The mixture A₃B₂C in a three-dimensional trap, with Coulomb forces

Three bosons A of mass 1, two bosons B of mass 6 and one particle C of mass 3 move in ℝ³, each with p²/2m + ½mx² (ħ = ω = 1). A pair at distance r has V = 0.5/r for AA, V = 0.5/r for AB, V = 1/r for AC, V = 0.5/r for BB and V = 1/r for BC. E is the ground-state energy.

Bounds, including those on the pairs' levels, are rounded outwards (lower ones down, upper ones up). The gap and its percentage come from the printed numbers.

The total mass is 3 + 12 + 3 = 18. Post's identity makes H − 3/2 a sum of pair terms ½wp² + ½kr² + V, with k = mm′/18 and w = (m + m′)²/(18mm′). Bazley's projection certifies their levels.
pair | number | k | w | √(wk) | first order | level ≥
AA | 3 | 1/18 | 2/9 | 0.1111 | 0.1667 + 0.3989 | 0.4625
AB | 6 | 1/3 | 49/108 | 0.38889 | 0.5833 + 0.5223 | 1.0372
AC | 3 | 1/6 | 8/27 | 0.2222 | 0.3333 + 0.9772 | 1.0277
BB | 1 | 2 | 2/9 | 0.66667 | 1.0000 + 0.9772 | 1.8402
BC | 2 | 1 | 1/4 | 0.5000 | 0.7500 + 1.5958 | 1.9614
So E ≥ 1.5 + 3 × 0.4625 + 6 × 1.0372 + 3 × 1.0277 + 1.8402 + 2 × 1.9614 = 17.9568.

The internal kinetic energy of A₃ and B₂ can be reshared, since any normalized mix of pᵢ − P/N, pⱼ − P′/N′ and two species' relative momentum is conjugate to r, with P and P′ their total momenta. A share s from N bosons of total mass M gives like pairs w = 4s/M, and n unlike pairs √w = Σ√(s(N − 1)²/Mn) + √((M + M′)²/18MM′n). A gives 0.13 (was 1/6) to AA, 0.74 (was 2/3) to AB and 0.13 (was 1/6) to AC; B gives 0.18 (was 1/6) to AB, 0.68 (was 2/3) to BB and 0.14 (was 1/6) to BC (0.99 s to optimize).
pair | w, rounded down | √(wk) | first order | level ≥
AA | 0.13 × 4/3 ≥ 0.17333 | 0.09813 | 0.1472 + 0.4245 | 0.4499
AB | [√(0.74 × 2/9) + √(0.18 × 1/72) + √(25/432)]² ≥ 0.48452 | 0.40188 | 0.6028 + 0.5138 | 1.0519
AC | [√(0.13 × 4/9) + √(2/27)]² ≥ 0.26269 | 0.20924 | 0.3139 + 1.0071 | 1.0153
BB | 0.68 × 1/3 ≥ 0.22666 | 0.67329 | 1.0099 + 0.9724 | 1.8475
BC | [√(0.14 × 1/24) + √(25/144)]² ≥ 0.24309 | 0.49304 | 0.7396 + 1.6070 | 1.9546
Now E ≥ 1.5 + 3 × 0.4499 + 6 × 1.0519 + 3 × 1.0153 + 1.8475 + 2 × 1.9546 = 17.9637.

From above take exp(−½Σar²), with a = 0.016 for AA, 0.26 for AB, 0.029 for AC, 1.4 for BB and 0.51 for BC. A pair has ⟨r²⟩ = (3/2)R and ⟨1/r⟩ = 2/√(πR), where R is its resistance in a network of conductances a. Modes within A have stiffness 3 × 0.016 + 2 × 0.26 + 1 × 0.029 = 0.597 and within B have stiffness 3 × 0.26 + 2 × 1.4 + 1 × 0.51 = 4.09. Energies are rounded up.
pair | R | (3/4)a(1/m + 1/m′) | (3/4)kR | ⟨V⟩ | all such pairs
AA | 2/0.597 ≈ 3.350 | 0.0240 | 0.1396 | 0.3083 | 1.4157
AB | (2/3)/0.597 + (1/2)/4.09 + 1/1.6402 ≈ 1.8486 | 0.2275 | 0.4622 | 0.4150 | 6.6282
AC | (2/3)/0.597 + 1/0.70374 ≈ 2.5377 | 0.0290 | 0.3173 | 0.7084 | 3.1641
BB | 2/4.09 ≈ 0.4890 | 0.3500 | 0.7335 | 0.8069 | 1.8904
BC | (1/2)/4.09 + 1/1.1024 ≈ 1.0294 | 0.1913 | 0.7721 | 1.1122 | 4.1512
With the centre of mass, E ≤ 18.7496.

So 17.9637 ≤ E ≤ 18.7496. The gap 0.7859 is 9.2% of the trial state's Σ|⟨V⟩| = 8.57, and resharing gained little. Gaussians of the unrounded widths overshoot the reshared levels by totals of 0.1104 for AA, 0.1312 for AB, 0.2641 for AC, 0.0406 for BB and 0.2136 for BC, leaving 0.0260 for the trial state's extra kinetic energy and rounding.

Scaling every V gives:
V for AB | A's share to AB | Post | reshared | upper
0.1/r | 0.73 | 11.142 | 11.146 | 11.200
2/r | 0.69 | 35.410 | 35.411 | 39.566